Bound states of a network with three attractive vertices and two leads

The wires are AB, AC, AD, BE, CF, DE of length 1. Half-infinite leads start at D and F. A continuous ψ has the energy ∫ψ′² + Σαψ(vertex)², with α = −1 at B, C and E; α = 0 at A and D; α = 2 at F. Count the levels λ = −κ² below the continuum, and bound them.

Bounds on λ and κ are rounded outwards (lower ones down, upper ones up), and for the supersolution κ coth κℓ is rounded down and κ/sinh κℓ up. Percentages and factors come from the printed bounds, and are rounded up.

For given vertex values, named after the vertices, the least energy is approached with ψ linear on the wires and nearly constant on the leads:

3A² + B² + C² + 2D² + E² + 3F² − 2AB − 2AC − 2AD − 2BE − 2CF − 2DE
= 3(F − C/3)² + (2/3)(C − 3A/2)² + (3/2)(A − 2B/3 − 2D/3)² + (1/3)(B − 2D − 3E)² − 2(E + 3D/2)² + (9/2)D².

With one negative square, there is exactly one negative level.

Cutting every wire at its midpoint lowers all levels, and forcing ψ = 0 at a vertex's neighbours raises the lowest. Either way, each attractive vertex is left at the centre of a star, whose κ solves one equation.

vertex | cut star | pinned star
B, C, E | κ[2 tanh(κ/2)] = 1, κ ≤ 1.044 | unbound: Σ1/ℓ = 2 ≥ 1

So λ₁ ≥ −1.09. No pinned star binds, though the network does.

For given vertex values, the least energy plus κ²∫ψ² is a quadratic form. Its matrix Q has the diagonal α + κ×(leads) + Σκ coth κℓ and the off-diagonals −κ/sinh κℓ. At κ = 0.74, (κ coth κℓ, κ/sinh κℓ) is (1.176, 0.915) for ℓ = 1. Rounded down and applied to (24, 50, 20, 22, 49, 5), Q gives

A: 3.528×24 − 0.915×(50 + 20 + 22) = 0.492
B: 1.352×50 − 0.915×(24 + 49) = 0.805
C: 1.352×20 − 0.915×(24 + 5) = 0.505
D: 3.092×22 − 0.915×(24 + 49) = 1.229
E: 1.352×49 − 0.915×(50 + 22) = 0.368
F: 3.916×5 − 0.915×20 = 1.28

Such a positive vector with no negative row (a supersolution) makes Q positive semidefinite, so λ₁ ≥ −0.5476. In general Q has one negative pivot for each level below −κ². Take the pivots from A to F.

At κ = 0.727 they are 3.51, 1.10, 1.05, 2.69, 0.029, 0.258, and at 0.726 the negative one is F's −0.16, so −0.5286 ≤ λ₁ ≤ −0.5270.

Against that upper bound, κ² of the deepest cut star overstates the binding energy by at most a factor of 2.1, and the supersolution, with κ set just above the numerical ground state's, overstates it by at most 4.0%.

With R the inverse of the zero-energy form's matrix, changing one α by −1/Rᵥᵥ makes that form singular, and a level passes through zero.

vertex | α | Rᵥᵥ | the count becomes
A | 0 | 2/9 | 2 for α < −9/2
B | −1 | −1/9 | 0 for α ≥ 8
C | −1 | 2 | 2 for α < −3/2
D | 0 | 2/9 | 2 for α < −9/2
E | −1 | 0 | 1 for every α
F | 2 | 5/9 | 2 for α < 1/5